Density-matrix conditions for a seven-site piece of the square lattice in the Hubbard model

The sites, with one orbital each, lie on a square grid:

 1   2   3   4   5
     6   7

The seven nearest-neighbour bonds are 1–2–3–4–5, 6–7, 2–6 and 3–7. The Hamiltonian is H = −t Σ hᵢⱼ + U Σ nᵢ↑nᵢ↓, where hᵢⱼ = Σσ (c†ᵢσ cⱼσ + h.c.) hops along a bond. Here t = 1 and U = 8, so energies are in units of t.

We bound E₀, the lowest energy of this finite lattice model with four electrons and any spin, by minimizing ⟨H⟩ under conditions that every two-electron density matrix obeys. The dual solutions are verified in interval arithmetic.

Bounds are rounded outwards (lower ones down, upper ones up). Gaps, gains and their percentages come from the printed numbers.

The one-electron levels are ±2.276, ±1.186, ±0.642 and 0, so four free electrons close a shell below a gap of 0.544. The best determinant found, with Sᶻ = 1, gives E₀ ≤ −4.227 and a Lanczos vector of spin 0 over 441 determinants gives E₀ ≤ −4.998, a correlation energy of 0.771.

Averaged over spin rotations, the one- and two-electron density matrices have 665 distinct entries, which fix ⟨H⟩ and are tied by ⟨Σnᵢ⟩ = 4 and ⟨c†c(Σnᵢ − 4)⟩ = 0. Condition D asks for ⟨A†A⟩ ≥ 0 for every combination A of products cc, which gives blocks of 28 singlet and 21 triplet pairs. Alone, it lets all 6 electron pairs take the ground state of two electrons with the one-body terms divided by 3. That energy is at least −1.2610 for a singlet and −1.1542 for a triplet, so E₀ ≥ 6×(−1.2610) = −7.5660. This puts 3.39 electrons in one orbital.

Q does the same for c†c†, and G for c†c less a constant, with 49 charge and 49 spin operators. T1 and T2 ask for ⟨A†A + AA†⟩ ≥ 0 with A made of ccc or of c†cc, in which three-electron terms cancel; T2 has 343 spin-½ and 147 spin-3/2 operators.

conditions | largest block | seconds | E₀ ≥ | gap/correlation energy
DQ | 28 | 0.3 | −5.813 | 106%
DG | 49 | 0.5 | −5.251 | 33%
DQG | 49 | 0.7 | −5.223 | 29%
DQG + T1 | 112 | 1.6 | −5.161 | 21%
DQG + T2 terms within a bond | 49 | 0.8 | −5.216 | 28%
DQG + T2 terms on any two sites | 133 | 0.8 | −5.167 | 22%
DQG + T1 + T2 | 343 | 15 | −5.046 | 6.2%

The optima found violate the missing conditions by these lowest eigenvalues, for A with a unit vector of coefficients over distinct products of spin orbitals.

optimum | Q (singlet, triplet) | G (charge, spin) | T1 (spin ½, 3/2) | T2 (spin ½, 3/2)
D | −0.86, −0.86 | −0.84, −3.4 | −0.94, −0.94 | −3.4, −3.4
DQ | imposed | −0.14, −0.22 | −0.077, −0.052 | −0.24, −0.27
DG | −0.062, ≥ 0 | imposed | −0.078, −0.0014 | −0.13, −0.033
DQG | imposed | imposed | −0.036, ≥ 0 | −0.066, −0.029
DQG + T1 | imposed | imposed | imposed | −0.032, −0.022

A most violated T2 operator at the DQG optimum has 2%, 57% and 41% of its weight on one, two and three sites. Of the 0.177 that T1 and T2 gain together, T1 alone brings 35% and T2 within bonds 4%. Taking one block out of DQG lowers its unrounded bound by 3.498 for D's singlets, 0.260 for G's spin block, 0.051 for G's charge block, 0.028 for Q's singlets and 0.018 for D's triplets, and by under 0.001 for Q's triplets. Some of the uncertified optimal moments compare with the trial state's as follows.

moment | DQ | DQG | all five | trial state
⟨n₁⟩ | 0.494 | 0.597 | 0.660 | 0.693
⟨n₂⟩ | 0.610 | 0.582 | 0.568 | 0.558
⟨n₃⟩ | 0.603 | 0.596 | 0.591 | 0.584
⟨n₄⟩ | 0.674 | 0.591 | 0.569 | 0.562
⟨n₅⟩ | 0.592 | 0.548 | 0.539 | 0.552
⟨n₁↑n₁↓⟩ | 0.0003 | 0.001 | 0.002 | 0.003
⟨n₂↑n₂↓⟩ | 0.005 | 0.013 | 0.015 | 0.016
⟨n₃↑n₃↓⟩ | 0.005 | 0.010 | 0.014 | 0.015
⟨n₄↑n₄↓⟩ | 0.006 | 0.008 | 0.009 | 0.010
⟨n₅↑n₅↓⟩ | 0.002 | 0.002 | 0.002 | 0.003
⟨h₁₂⟩ | 0.854 | 0.853 | 0.827 | 0.815
⟨h₂₃⟩ | 0.605 | 0.638 | 0.644 | 0.593
⟨h₂₆⟩ | 0.941 | 0.772 | 0.763 | 0.803
⟨h₃₄⟩ | 0.852 | 0.726 | 0.686 | 0.663
⟨h₃₇⟩ | 0.882 | 0.809 | 0.820 | 0.872
⟨S₁·S₂⟩ | −0.115 | −0.071 | −0.068 | −0.060
⟨S₂·S₃⟩ | −0.065 | −0.059 | −0.055 | −0.028
⟨S₂·S₆⟩ | −0.212 | −0.117 | −0.110 | −0.129
⟨S₃·S₄⟩ | −0.182 | −0.104 | −0.094 | −0.081
natural occupation 1 | 1.897 | 1.774 | 1.758 | 1.745
natural occupation 2 | 1.616 | 1.281 | 1.269 | 1.402
natural occupation 3 | 0.195 | 0.575 | 0.622 | 0.530
natural occupation 4 | 0.103 | 0.167 | 0.156 | 0.141

As U varies, the first three rungs give these lower bounds.

U | best determinant | trial spin | E₀ ≤ | DQ | DG | DQG | last gap/correlation energy
−4 | −10.481 | 0 | −11.190 | −25.396 | −11.290 | −11.285 | 13%
1 | −6.2767 | 0 | −6.3527 | −6.454 | −6.3612 | −6.3582 | 7.2%
2 | −5.670 | 0 | −5.937 | −6.204 | −5.977 | −5.966 | 11%
4 | −4.897 | 0 | −5.430 | −5.972 | −5.565 | −5.542 | 21%
8 | −4.227 | 0 | −4.998 | −5.813 | −5.251 | −5.223 | 29%
16 | −4.103 | 0 | −4.720 | −5.719 | −5.054 | −5.028 | 50%